Bounds on the width of the lowest band of a planar rotor in the potential −3 cos φ + 5 cos 6φ

A planar rotor has H = (n − g)² + V in units of its rotational constant, with V = −3 cos φ + 5 cos 6φ and n = −i d/dφ on functions of period 2π. A flux of g quanta threads its ring. Bound the width of the lowest band, Δ, which is the ground energy at g = ½ minus that at g = 0.

Bounds, including derived ones, are rounded outwards (lower ones down, upper ones up). The relative width of Δ's interval comes from the printed numbers.

Gauging g away makes ψ periodic at g = 0 and antiperiodic at g = ½. Let E₀ be the lowest periodic level, and E₊ and E₋ the lowest even and odd antiperiodic ones, so that Δ = min(E₊, E₋) − E₀. In z = cos φ, V = 160z⁶ − 240z⁴ + 90z² − 3z − 5. Each of these states has the sign of a known function G, so μₜ = ∫zᵗ Gψ dφ are moments of a positive measure (Handy and Bessis). Write (H − E)Gh = GR, with primes for d/dz. Then ∫GRψ = 0 for h = zᵗ is their recursion, and their Hankel minors are nonnegative.
For E₀, with G = 1 and μ₀ = 1:
  R = (z² − 1)h″ + zh′ + (160z⁶ − 240z⁴ + 90z² − 3z − 5 − E)h
  160μₜ₊₆ − 240μₜ₊₄ + 90μₜ₊₂ − 3μₜ₊₁ + [(t² − 5) − E]μₜ − t(t − 1)μₜ₋₂ = 0
  μ₆ = (5 + E + 3μ₁ − 90μ₂ + 240μ₄)/160
  μ₇ = (4μ₁ + Eμ₁ + 3μ₂ − 90μ₃ + 240μ₅)/160
  μ₈ = (19 + 3E + 9μ₁ − 268μ₂ + 2Eμ₂ + 6μ₃ + 540μ₄)/320
  μ₄μ₆ − μ₅² = (5μ₄ + Eμ₄ + 3μ₁μ₄ − 90μ₂μ₄ + 240μ₄² − 160μ₅²)/160 ≥ 0
For E₊, with G = cos(φ/2) and μ₀ = 1:
  R = (z² − 1)h″ + (2z − 1)h′ + (160z⁶ − 240z⁴ + 90z² − 3z − 4.75 − E)h
  160μₜ₊₆ − 240μₜ₊₄ + 90μₜ₊₂ − 3μₜ₊₁ + [0.25(4t² + 4t − 19) − E]μₜ − tμₜ₋₁ − t(t − 1)μₜ₋₂ = 0
  μ₆ = (19 + 4E + 12μ₁ − 360μ₂ + 960μ₄)/640
  μ₇ = (4 + 11μ₁ + 4Eμ₁ + 12μ₂ − 360μ₃ + 960μ₅)/640
  μ₈ = (73 + 12E + 52μ₁ − 1090μ₂ + 8Eμ₂ + 24μ₃ + 2160μ₄)/1280
  μ₄μ₆ − μ₅² = (19μ₄ + 4Eμ₄ + 12μ₁μ₄ − 360μ₂μ₄ + 960μ₄² − 640μ₅²)/640 ≥ 0
For E₋, with G = sin(φ/2) and μ₀ = 1:
  R = (z² − 1)h″ + (2z + 1)h′ + (160z⁶ − 240z⁴ + 90z² − 3z − 4.75 − E)h
  160μₜ₊₆ − 240μₜ₊₄ + 90μₜ₊₂ − 3μₜ₊₁ + [0.25(4t² + 4t − 19) − E]μₜ + tμₜ₋₁ − t(t − 1)μₜ₋₂ = 0
  μ₆ = (19 + 4E + 12μ₁ − 360μ₂ + 960μ₄)/640
  μ₇ = (−4 + 11μ₁ + 4Eμ₁ + 12μ₂ − 360μ₃ + 960μ₅)/640
  μ₈ = (73 + 12E + 20μ₁ − 1090μ₂ + 8Eμ₂ + 24μ₃ + 2160μ₄)/1280
  μ₄μ₆ − μ₅² = (19μ₄ + 4Eμ₄ + 12μ₁μ₄ − 360μ₂μ₄ + 960μ₄² − 640μ₅²)/640 ≥ 0

An h with R > 0 contradicts this, and so excludes E. For G = 1 and E = −1.7,
  h = z⁸ + 5z⁷ − 6.2z⁵ − 1.6z⁴ + z³ + 0.3z² − 1.05z − 0.33
  h′ = 8z⁷ + 35z⁶ − 31z⁴ − 6.4z³ + 3z² + 0.6z − 1.05
  h″ = 56z⁶ + 210z⁵ − 124z³ − 19.2z² + 6z + 0.6
  R = 160z¹⁴ + 800z¹³ − 240z¹² − 2192z¹¹ − 166z¹⁰ + 2095z⁹ + 477.7z⁸ − 737.5z⁷ − 306.2z⁶ + 2.26z⁵ + 82.88z⁴ + 34.3z³ − 7.14z² − 2.595z + 0.489
R is positive for −1 < z < 1, with minimum 0.0071 at z ≈ 0.969. Here h changes sign at z ≈ −0.314. Kept only where h < 0, so that hR < 0, the test function is a trial state of energy below E, so E₀ < −1.7.
For G = cos(φ/2) and E = −2.7,
  h = −z⁸ − 50z⁷ − 40z⁶ + 50z⁵ + 70z⁴ − 5z³ − 20z² + 6z + 14.2
  h′ = −8z⁷ − 350z⁶ − 240z⁵ + 250z⁴ + 280z³ − 15z² − 40z + 6
  h″ = −56z⁶ − 2100z⁵ − 1200z⁴ + 1000z³ + 840z² − 30z − 40
  R = −160z¹⁴ − 8000z¹³ − 6160z¹² + 20000z¹¹ + 20710z¹⁰ − 17297z⁹ − 23519.95z⁸ + 4090.5z⁷ + 12030z⁶ + 1637.5z⁵ − 2986.5z⁴ − 729.75z³ + 356z² + 27.1z + 4.89
R is positive for −1 < z < 1, with minimum 1.3 at z ≈ 0.866. As h > 0 too, the local energy E + R/h exceeds E, and E₊ > −2.7 (Barta).
The table has the best bounds found as more moments are used, each with an exactly checked h. Diagonalization guides the search for E.

moments up to | E₀ | E₊ | E₋ | Δ | seconds
z⁶ | [−7.64, 8.05] | [−7.38, 8.27] | [−7.38, 8.29] | ≤ 16.0 | 0.1
z⁸ | [−6.86, 3.50] | [−6.86, 3.23] | [−4.77, 5.36] | ≤ 10.1 | 0.1
z¹⁰ | [−6.83, 3.15] | [−5.95, 2.82] | [−3.50, 5.06] | ≤ 9.65 | 0.1
z¹² | [−3.00, 1.79] | [−2.80, −0.70] | [−1.52, 2.28] | ≤ 2.3 | 0.1
z¹⁶ | [−2.55, −1.85] | [−2.47, −1.92] | [−0.38, 0.07] | ≤ 0.63 | 0.2
z²⁰ | [−2.214, −2.199] | [−2.213, −2.198] | [−0.159, −0.135] | ≤ 0.016 | 0.3
z²⁴ | [−2.2074, −2.2055] | [−2.20579, −2.20506] | [−0.1469, −0.1442] | ≤ 0.00234 | 0.5
z²⁸ | [−2.206506, −2.206412] | [−2.205441, −2.205373] | [−0.145649, −0.145597] | [0.000971, 0.001133] | 0.6
z³² | [−2.20645934, −2.20645877] | [−2.20540762, −2.20540707] | [−0.1456229, −0.1456217] | [0.00105115, 0.00105227] | 1

The last interval for Δ has a width of 0.0011 times its midpoint. At g = ½ the ground state is even about φ = 0 in this gauge, and the first excitation energy lies in [2.05978417, 2.05978592].

The same method gives Δ as the moment of inertia is scaled, with V and the unit of energy kept. The factor 3 was not tried, as diagonalization gives too small a Δ there.

factor | Δ
0.5 | [0.023709, 0.023733]
1 | [0.00105115, 0.00105227]
2 | [0.000009708, 0.000009749]